A stack of three layers of electrons

Fermions with the Coulomb interaction fill parallel planes, each with density 1/(πr_s²) and a neutralizing background in that plane, with no tunnelling. In Hartree units, we bound the ground-state energy per particle, ε, for d = 10, 20 and 40.

Layer | Height z | Charge | r_s | Flavours | Principal masses
1 | 0 | −1 | 20 | 2 | 1
2 | d | −1 | 30 | 4 | 1, 2
3 | 2d | −1 | 30 | 6 | 1

Bounds on ε are rounded outwards (lower ones down, upper ones up). Gaps and the trial's gain come from the printed numbers.

A layer with ν flavours has kinetic energy at least t = 1/(ν m r_s²), and its Fermi sea has the exchange energy −8/(3π√ν r_s), with m the masses' geometric mean and exchange reduced by the ellipse. From above, each layer is independently a sea, a polarized sea or a crystal (a polarized determinant of Gaussians on a triangular lattice). Let x be its share of the particles.

Layer | Share x | t | Exchange | Best state | Kinetic | Potential
1 | 9/17 | 0.00125 | −0.0300 | crystal | 0.00592 | −0.05065
2 | 4/17 | 0.000196 | −0.0140 | crystal | 0.00273 | −0.03470
3 | 4/17 | 0.000185 | −0.0116 | crystal | 0.00308 | −0.03426
So Σxt = 0.00075 and ε ≤ −0.0385.

From below (Onsager, Lieb–Narnhofer), smear each charge of layer i, and its background, over a ball of radius Rᵢ, and let zᵢⱼ be the layers' distances. By Newton's theorem that can only lower repulsion. The smeared energy is positive, once the self-energies 3x/(5R) are added. A sheet's potential is −2πn|z|, so unsmearing the backgrounds costs xᵢ⟨|zᵢⱼ + h − h′| − zᵢⱼ⟩/r_s,j² for each ordered pair of layers, h and h′ being heights in their balls. Within a layer that's 18xR/(35r_s²). For hollow shells 3/5 and 18/35 become 1/2 and 2/3.

d = 10 | 1 | 2 | 3
R | 18.1 | 18 | 20.9
R/r_s | 0.91 | 0.60 | 0.70
self-energy | 0.01755 | 0.00784 | 0.00675
own background | 0.01232 | 0.00242 | 0.00281
The overlap 1–2 (18.1 + 18 > 10) costs 0.00286, 2–3 (18 + 20.9 > 10) costs 0.00155 and 1–3 (18.1 + 20.9 > 20) costs 0.00053. So ε ≥ 0.00075 − 0.03214 − 0.01755 − 0.00494, which certifies −0.0539.

d = 20 | 1 | 2 | 3
R | 20 | 22 | 27
R/r_s | 1.0 | 0.73 | 0.90
self-energy | 0.01588 | 0.00642 | 0.00523
own background | 0.01361 | 0.00296 | 0.00363
The overlap 1–2 (20 + 22 > 20) costs 0.00079 and 2–3 (22 + 27 > 20) costs 0.00072. The remaining overlap 1–3 costs less than 0.00001. So ε ≥ 0.00075 − 0.02753 − 0.02020 − 0.00152, which certifies −0.0485.

d = 40 | 1 | 2 | 3
R | 22 | 30 | 31
R/r_s | 1.1 | 1.0 | 1.0
self-energy | 0.01444 | 0.00471 | 0.00455
own background | 0.01497 | 0.00403 | 0.00417
The overlap 2–3 (30 + 31 > 40) costs 0.00007 and 1–2 (22 + 30 > 40) costs 0.00002. So ε ≥ 0.00075 − 0.02370 − 0.02317 − 0.00009, which certifies −0.0463.

ε ≥ | d = 10 | d = 20 | d = 40
equal shells | −0.0566 (R = 14.9) | −0.0510 (R = 17.3) | −0.0489 (R = 20)
unequal shells | −0.0564 | −0.0506 | −0.0481
unequal balls | −0.0539 | −0.0485 | −0.0463
best gap/0.0393, the trial's gain over Σxt | 39% | 25% | 20%